20 spin-polarized electrons in a three-dimensional parabolic dot

N = 20 spin-polarized electrons have H = Σ½(pᵢ² + rᵢ²) + ΣV(rᵢⱼ) on ℝ³, in oscillator units, with V = 2/r for each of 190 pair distances r. This is Hooke's atom with ω = 1/4 in atomic units. E is the ground-state energy.

Bounds are rounded outwards (lower ones down, upper ones up), and the constants in the Onsager bound in the safe direction. Gaps come from the printed numbers.

Filling shells gives 1 × 1.5 + 3 × 2.5 + 6 × 3.5 + 10 × 4.5 = 75 for V = 0, of which 73.5 is internal. Keeping fractions x of the internal kinetic energy and y of the trap leaves 73.5√(xy).

Tangent: convexity in r² gives 1/r ≥ 3/(2 × 3.8) − r²/(2 × 3.8³). Over 190 pairs that uses 20 × 2/3.8³ = 0.72897 of the trap, so E ≥ 1.5 + 73.5√0.27103 + 570/3.8, at least 189.76.

Pairs: give them 0.2 of the kinetic energy and 0.78 of the trap, as 0.4p²/20 + 0.78r²/40 + 2/r each. Its levels are certified to be at least 0.8449 in odd states. So E ≥ 1.5 + 73.5√(0.8 × 0.22) + 190 × 0.8449 ≥ 192.86. Giving them everything, as Hall and Post do, yields 188.28.

Onsager: centre a countercharge 20 on the centre of mass, ρ = 0, filling a ball of radius 3.75. Its potential is at least 30(1 − ρ²/42.1875)/3.75, and its self-energy is 240/3.75. Spreading each electron in a ball of radius 3.75/∛20 costs at most 0.9∛20/3.75. As field energy is positive, ΣV + 0.7585186 × ½Σρᵢ² ≥ 2 × (96.00000 − 13.02921) up to rounding, so E ≥ 1.5 + 73.5√0.2414814 + 165.94158, at least 203.56.

From above, take the closed-shell determinant at internal frequency Ω. By relative quanta q, with 1/r in units of √(Ω/2π):
q | pairs | ⟨1/r⟩ | product
1 | 345/4 | 4/3 | 115.000
3 | 155/2 | 1 | 77.500
5 | 105/4 | 5/6 | 21.875
The sum is 214.375, so the energy is 1.5 + 36.75(Ω + 1/Ω) + 171.047√Ω, and Ω = 0.48 gives E ≤ 214.21.

Relative to the shift 214.21 − 75, the gaps are 18% for the tangent, 15% for pairs and 7.7% for Onsager, so 203.56 ≤ E ≤ 214.21.

For other N:
N | free | tangent point | tangent bound | radius | Onsager | Ω | upper
10 | 30 | 3.2 | 61.47 | 3.15 | 63.43 | 0.57 | 67.76
19 | 70.5 | 3.75 | 174.77 | 3.7 | 186.94 | 0.49 | 197.01
21 | 80.5 | 3.85 | 205.72 | 3.8 | 221.21 | 0.47 | 232.67
40 | 190 | 4.65 | 589.93 | 4.6 | 653.60 | 0.4 | 679.28